Building Bazley's bound for ¹A₁, ³B₂ and ¹B₂ in two electrons on three charges 3/4 (isosceles triangle with apex angle 120°, R = 2 bohr)

Two electrons move in the continuum around fixed point charges: X(1) and X(3) are each a distance R from X(2), at an angle of 120°, where R = 2. In atomic units Ĥ = h₁ + h₂ + 1/r₁₂, with h = −∇²/2 − (3/4)/r_X(1) − (3/4)/r_X(2) − (3/4)/r_X(3). Energies omit the Coulomb energy among the centres, 2·(9/16)/2 + (9/16)/3.464 ≈ 0.725. The point group is C2v, with X(1) at (0, 1.73, −0.33), X(2) at (0, 0, 0.67) and X(3) at (0, −1.73, −0.33). In each of the sectors ¹A₁ (totally symmetric), ³B₂ (transforming like y) and ¹B₂, the levels are E₀ ≤ E₁ ≤ …, with each multiplet counted once. Which configurations carry the lower bound on E₀?

Bounds are rounded outwards (lower ones down, upper ones up). Gaps and percentages come from the printed numbers.

The states of h below −0.119 are counted by the eigenvalues above 1 of its Birman–Schwinger kernel. Expanding that in 1518 Sturmians, with a bound on the rest, shows that eigenvalue number 31 is at most 0.966, so there are only 30: 13×a₁ + 7×b₂ + 7×b₁ + 3×a₂. Gaussian orbitals |i⟩ approximate those, and 6×a₁ + 3×b₂ + a₂ + 3×b₁ more, marked °, allow for correlation. Bounds on their residuals prove h ≥ Σ eᵢ|i⟩⟨i| − 0.119(1 − P), where P projects on all 43. These are the main ones used below, with their radius about the centre of charge, their mean inverse distance from each kind of centre (which shows where they sit) and their e:

orbital | √⟨r²⟩ | ⟨1/r_X(1)⟩ | ⟨1/r_X(2)⟩ | e
1a₁ | 1.78 | 0.57 | 0.83 | −1.0385
1b₂ | 2.54 | 0.63 | 0.46 | −0.7088
2a₁ | 2.96 | 0.40 | 0.52 | −0.5282
1b₁ | 3.29 | 0.33 | 0.38 | −0.4730
3a₁ | 4.4 | 0.29 | 0.37 | −0.4004
4a₁ | 4.4 | 0.32 | 0.28 | −0.3263
2b₂ | 5.1 | 0.26 | 0.25 | −0.2929
1a₂ | 5.0 | 0.25 | 0.24 | −0.2831
3b₂ | 5.9 | 0.24 | 0.22 | −0.2823
7a₁ | 8.6 | 0.16 | 0.19 | −0.2055
7b₂ | 11 | 0.13 | 0.13 | −0.1568
13a₁ | 14 | 0.10 | 0.11 | −0.1260
9b₂° | 5.5 | 0.52 | 0.40 | −0.0348
18a₁° | 6.0 | 0.36 | 0.51 | −0.0001

Without repulsion a configuration has its bare energy, the sum of its e. A state with an electron outside P is only known to lie above −1.0385 − 0.119 = −1.1575, a ceiling on every bound from these orbitals. Bazley's projection restores part of the repulsion: by Cauchy–Schwarz, 1/r₁₂ is at least the operator that is (Q r₁₂ Q)⁻¹ on a set Q of configurations and 0 elsewhere, so that replacement lowers every level. A bound is set either by an eigenvalue of the matrix inside Q or by something left outside. Q starts from the lowest configuration. Each later step adds the lowest one outside if that holds the bound down, and otherwise the one that gains most at that step. The first few give a certificate: with their bare energies D on a diagonal and a rounded matrix M ≥ Q r₁₂ Q, completing squares in D + M⁻¹ − x leaves as many negative ones as there are eigenvalues below x. That is done with the exact M⁻¹ and shown rounded, without terms under 0.0005, and rounding M and x can leave it a little below the table's row for the same configurations. The conclusions use each table's last row, and not these short certificates.

¹A₁ has 19·20/2 (a₁⊗a₁) + 10·11/2 (b₂⊗b₂) + 10·11/2 (b₁⊗b₁) + 4·5/2 (a₂⊗a₂) = 310 configurations. From above, 256 correlated Gaussians give −1.5905, which leaves 0.4865 to recover from bare (1a₁)².

added to Q | its bare energy | bound set by | E₀ ≥ | recovered
(1a₁)² | −1.0385 − 1.0385 = −2.0770 | Q's matrix | −1.6390 | 90.0%
1a₁ 3a₁ | −1.0385 − 0.4004 = −1.4389 | Q's matrix | −1.6317 | 91.5%
(1b₂)² | −0.7088 − 0.7088 = −1.4176 | Q's matrix | −1.6263 | 92.6%
(2a₁)² | −0.5282 − 0.5282 = −1.0564 | Q's matrix | −1.6238 | 93.2%
1a₁ 18a₁° | −1.0385 − 0.0001 = −1.0386 | Q's matrix | −1.6214 | 93.6%
1a₁ 7a₁ | −1.0385 − 0.2055 = −1.2440 | Q's matrix | −1.6193 | 94.1%
1a₁ 13a₁ | −1.0385 − 0.1260 = −1.1645 | Q's matrix | −1.6177 | 94.4%
all 310 |  | Q's matrix | −1.6019 | 97.7%

For the first three, with x = −1.629:

rows of M | rows of M⁻¹, to four decimals | diagonal of D + M⁻¹ − x
2.29  −0.59  −0.50 | 0.4653  0.0571  0.0636 | 0.0173
−0.59  4.26  0.49 | 0.0571  0.2459  −0.0286 | 0.4360
−0.50  0.49  3.22 | 0.0636  −0.0286  0.3248 | 0.5362

The quadratic form is about 0.536(v₃ + 0.119v₁ − 0.053v₂)² + 0.435(v₂ + 0.139v₁)² + 0.0013v₁². Outside Q nothing is below 1a₁ 2a₁ at −1.5667, so E₀ ≥ −1.629, against the table's −1.6263.

³B₂ has 19·10 (a₁⊗b₂) + 10·4 (b₁⊗a₂) = 230 configurations. From above, 256 correlated Gaussians give −1.4257, which leaves 0.3216 to recover from bare 1a₁ 1b₂.

added to Q | its bare energy | bound set by | E₀ ≥ | recovered
1a₁ 1b₂ | −1.0385 − 0.7088 = −1.7473 | Q's matrix | −1.4488 | 92.8%
1b₂ 3a₁ | −0.7088 − 0.4004 = −1.1092 | Q's matrix | −1.4434 | 94.5%
1a₁ 3b₂ | −1.0385 − 0.2823 = −1.3208 | Q's matrix | −1.4422 | 94.9%
1a₁ 9b₂° | −1.0385 − 0.0348 = −1.0733 | Q's matrix | −1.4408 | 95.3%
1b₂ 18a₁° | −0.7088 − 0.0001 = −0.7089 | Q's matrix | −1.4399 | 95.6%
1b₂ 7a₁ | −0.7088 − 0.2055 = −0.9143 | Q's matrix | −1.4388 | 95.9%
1b₂ 2a₁ | −0.7088 − 0.5282 = −1.2370 | Q's matrix | −1.4379 | 96.2%
all 230 |  | Q's matrix | −1.4292 | 98.9%

For the first three, with x = −1.444:

rows of M | rows of M⁻¹, to four decimals | diagonal of D + M⁻¹ − x
3.36  −0.69  −0.46 | 0.3091  0.0413  0.0219 | 0.0058
−0.69  4.97  0.37 | 0.0413  0.2077  −0.0100 | 0.5425
−0.46  0.37  5.80 | 0.0219  −0.0100  0.1748 | 0.2980

The quadratic form is about 0.542(v₂ + 0.076v₁ − 0.018v₃)² + 0.298(v₃ + 0.076v₁)² + 0.0009v₁². Outside Q nothing is below 1a₁ 2b₂ at −1.3314, so E₀ ≥ −1.444, against the table's −1.4422.

¹B₂ has 19·10 (a₁⊗b₂) + 10·4 (b₁⊗a₂) = 230 configurations. From above, 256 correlated Gaussians give −1.2886, which leaves 0.4587 to recover from bare 1a₁ 1b₂.

added to Q | its bare energy | bound set by | E₀ ≥ | recovered
1a₁ 1b₂ | −1.0385 − 0.7088 = −1.7473 | 1a₁ 2b₂ | −1.3314 | 90.7%
1a₁ 2b₂ | −1.0385 − 0.2929 = −1.3314 | Q's matrix | −1.3226 | 92.6%
1a₁ 9b₂° | −1.0385 − 0.0348 = −1.0733 | 1a₁ 3b₂ | −1.3208 | 93.0%
1a₁ 3b₂ | −1.0385 − 0.2823 = −1.3208 | Q's matrix | −1.3188 | 93.4%
1b₂ 4a₁ | −0.7088 − 0.3263 = −1.0351 | Q's matrix | −1.3156 | 94.1%
1a₁ 7b₂ | −1.0385 − 0.1568 = −1.1953 | Q's matrix | −1.3145 | 94.4%
1b₁ 1a₂ | −0.4730 − 0.2831 = −0.7561 | Q's matrix | −1.3137 | 94.5%
all 230 |  | Q's matrix | −1.3000 | 97.5%

For the first three, with x = −1.321:

rows of M | rows of M⁻¹, to four decimals | diagonal of D + M⁻¹ − x
2.36  −0.24  −0.44 | 0.4344  0.0243  0.0439 | 0.0081
−0.24  4.99  −0.39 | 0.0243  0.2031  0.0197 | 0.1927
−0.44  −0.39  4.57 | 0.0439  0.0197  0.2247 | 0.4724

The quadratic form is about 0.472(v₃ + 0.093v₁ + 0.042v₂)² + 0.192(v₂ + 0.117v₁)² + 0.0014v₁². Outside Q nothing is below 1a₁ 3b₂ at −1.3208, so E₀ ≥ −1.321, against the table's −1.3208.

Taking out of the full Q every configuration with an orbital of one symmetry lowers the bounds by:

orbitals | ¹A₁ | ³B₂ | ¹B₂
a₁ | 0.4751 (to bare (1a₁)²) | 0.3181 (to bare 1a₁ 1b₂) | 0.4473 (to bare 1a₁ 1b₂)
b₂ | 0.0087 | 0.3181 (to bare 1a₁ 1b₂) | 0.4473 (to bare 1a₁ 1b₂)
b₁ | 0.0049 | 0.0012 | 0.0037
a₂ | 0.0003 | 0.0012 | 0.0037

The full bounds took 12 s. In the vector that attains each (uncertified), the slack comes from the projected repulsion and from replacing h by e. Those two parts reach from the unrounded bound up to that vector's own true energy, and so need not add up to the gap to the Gaussians' upper bound. That gap is also given relative to the ionization energy (the ion's ground energy, from a separate trial function, less this level's upper bound: −1.038 + 1.590 = 0.552 for ¹A₁, −1.038 + 1.425 = 0.387 for ³B₂, −1.038 + 1.288 = 0.250 for ¹B₂).

sector | leading weights | true − projected repulsion | ⟨h₁ + h₂⟩ − bare | gap
¹A₁ | (1a₁)² 0.914, 1a₁ 3a₁ 0.035, (1b₂)² 0.024 | 0.4277 − 0.4156 = 0.0121 | 0.0024 | 0.0114 (2.1%)
³B₂ | 1a₁ 1b₂ 0.966, 1a₁ 3b₂ 0.010, 1b₂ 3a₁ 0.0096 | 0.3003 − 0.2985 = 0.0018 | 0.0022 | 0.0035 (0.90%)
¹B₂ | 1a₁ 1b₂ 0.839, 1a₁ 3b₂ 0.104, 1a₁ 2b₂ 0.017 | 0.3787 − 0.3682 = 0.0105 | 0.0047 | 0.0114 (4.6%)